Matching powers in a factorization for a three-term power-law potential in three dimensions

(a) A particle in three dimensions has H = −∇² + V with V = 9r²/4 − 9r/2 + 6/r (ħ²/2m = 1). E₀ is its lowest energy with angular momentum ℓ = 1. Choose the factorization so as to cancel as much of V as possible. Does it give E₀ exactly?
(b) As in (a), with V = 9r²/4 − 9r/2 + 9/r and ℓ = 2.
(c) As in (a), with V = 9r²/4 − 9r/2 + 12/r and ℓ = 3.

Bounds are rounded outwards (lower ones down, upper ones up). Percentages come from the rounded numbers as printed.

(a) Writing ψ = rYf(r), with Y a spherical harmonic, makes f a radial function in 5 dimensions, with ∇²f = f″ + 4f′/r and weight r⁴.

For real W(r), integrating ‖f′ + Wf‖² by parts gives H = A†A + U, with A = d/dr + W and U = V + div W − W², where div W = W′ + 4W/r (it is enough to treat f that vanish near r = 0). As A†A ≥ 0, E₀ ≥ inf U, and a number lies under U if the difference can be written with no negative term. Take W = ar + b, and cancel the coefficients in U of
  r²: 9/4 − a² = 0, take a = 3/2
  r: −2ab − 9/2 = −3b − 9/2 = 0, so b = −3/2

With W = 3r/2 − 3/2,
  div W = 15/2 − 6/r and W² = 9r²/4 − 9r/2 + 9/4
  U = 21/4
is constant. A annihilates χ = exp(−∫W), and χ = e^(3r/2 − 3r²/4) has finite energy. So E₀ = 21/4 exactly.

For comparison: take f = (1 − r/4)φ with φ = r⁴ e^(−3r), so that f′/φ = 3r/4 − 17/4 + 4/r. Averaging over the normalized φ², ⟨rⁿ⁺¹⟩/⟨rⁿ⟩ = (n + 13)/6, so ⟨1/r²⟩ = 3/11, ⟨1/r⟩ = 1/2, ⟨r⟩ = 13/6, ⟨r²⟩ = 91/18, ⟨r³⟩ = 455/36 and ⟨r⁴⟩ = 910/27. Then
  norm = ⟨r²/16 − r/2 + 1⟩ = 91/288 − 13/12 + 1 = 67/288
  kinetic = ⟨9r²/16 − 51r/8 + 385/16 − 34/r + 16/r²⟩ = 91/32 − 221/16 + 385/16 − 17 + 48/11 = 161/352
  potential = ⟨9r⁴/64 − 45r³/32 + 9r²/2 − 33r/8 − 3 + 6/r⟩ = 455/96 − 2275/128 + 91/4 − 143/16 − 3 + 3 = 299/384
and E₀ ≤ (161/352 + 299/384)/(67/288) = 15663/2948 < 5.3131. That is too high by 2.1% of the height above the bottom of the well (2.95).

(b) Writing ψ = r²Yf(r), with Y a spherical harmonic, makes f a radial function in 7 dimensions, with ∇²f = f″ + 6f′/r and weight r⁶.

For real W(r), integrating ‖f′ + Wf‖² by parts gives H = A†A + U, with A = d/dr + W and U = V + div W − W², where div W = W′ + 6W/r (it is enough to treat f that vanish near r = 0). Take W = ar + b, and cancel the coefficients in U of
  r²: 9/4 − a² = 0, take a = 3/2
  r: −2ab − 9/2 = −3b − 9/2 = 0, so b = −3/2

With W = 3r/2 − 3/2,
  div W = 21/2 − 9/r and W² = 9r²/4 − 9r/2 + 9/4
  U = 33/4
is constant. A annihilates χ = exp(−∫W), and χ = e^(3r/2 − 3r²/4) has finite energy. So E₀ = 33/4 exactly.

For comparison: take f = (1 − r/4)φ with φ = r⁵ e^(−7r/2), so that f′/φ = 7r/8 − 5 + 5/r. Averaging over the normalized φ², ⟨rⁿ⁺¹⟩/⟨rⁿ⟩ = (n + 17)/7, so ⟨1/r²⟩ = 49/240, ⟨1/r⟩ = 7/16, ⟨r⟩ = 17/7, ⟨r²⟩ = 306/49, ⟨r³⟩ = 5814/343 and ⟨r⁴⟩ = 116280/2401. Then
  norm = ⟨r²/16 − r/2 + 1⟩ = 153/392 − 17/14 + 1 = 69/392
  kinetic = ⟨49r²/64 − 35r/4 + 135/4 − 50/r + 25/r²⟩ = 153/32 − 85/4 + 135/4 − 175/8 + 245/48 = 49/96
  potential = ⟨9r⁴/64 − 45r³/32 + 9r²/2 − 63r/16 − 9/2 + 9/r⟩ = 130815/19208 − 130815/5488 + 1377/49 − 153/16 − 9/2 + 63/16 = 36531/38416
and E₀ ≤ (49/96 + 36531/38416)/(69/392) = 14645/1764 < 8.303. That is too high by 1.3% of the height above the bottom of the well (4.10).

(c) Writing ψ = r³Yf(r), with Y a spherical harmonic, makes f a radial function in 9 dimensions, with ∇²f = f″ + 8f′/r and weight r⁸.

For real W(r), integrating ‖f′ + Wf‖² by parts gives H = A†A + U, with A = d/dr + W and U = V + div W − W², where div W = W′ + 8W/r (it is enough to treat f that vanish near r = 0). Take W = ar + b, and cancel the coefficients in U of
  r²: 9/4 − a² = 0, take a = 3/2
  r: −2ab − 9/2 = −3b − 9/2 = 0, so b = −3/2

With W = 3r/2 − 3/2,
  div W = 27/2 − 12/r and W² = 9r²/4 − 9r/2 + 9/4
  U = 45/4
is constant. A annihilates χ = exp(−∫W), and χ = e^(3r/2 − 3r²/4) has finite energy. So E₀ = 45/4 exactly.

For comparison: take f = (1 − r/8)φ with φ = r⁶ e^(−9r/2), so that f′/φ = 9r/16 − 43/8 + 6/r. Averaging over the normalized φ², ⟨rⁿ⁺¹⟩/⟨rⁿ⟩ = (n + 21)/9, so ⟨1/r²⟩ = 81/380, ⟨1/r⟩ = 9/20, ⟨r⟩ = 7/3, ⟨r²⟩ = 154/27, ⟨r³⟩ = 3542/243 and ⟨r⁴⟩ = 28336/729. Then
  norm = ⟨r²/64 − r/4 + 1⟩ = 77/864 − 7/12 + 1 = 437/864
  kinetic = ⟨81r²/256 − 387r/64 + 2281/64 − 129/(2r) + 36/r²⟩ = 231/128 − 903/64 + 2281/64 − 1161/40 + 729/95 = 24133/12160
  potential = ⟨9r⁴/256 − 81r³/128 + 27r²/8 − 69r/16 − 3 + 12/r⟩ = 1771/1296 − 1771/192 + 77/4 − 161/16 − 3 + 27/5 = 96683/25920
and E₀ ≤ (24133/12160 + 96683/25920)/(437/864) < 11.2986. That is too high by 0.90% of the height above the bottom of the well (5.39).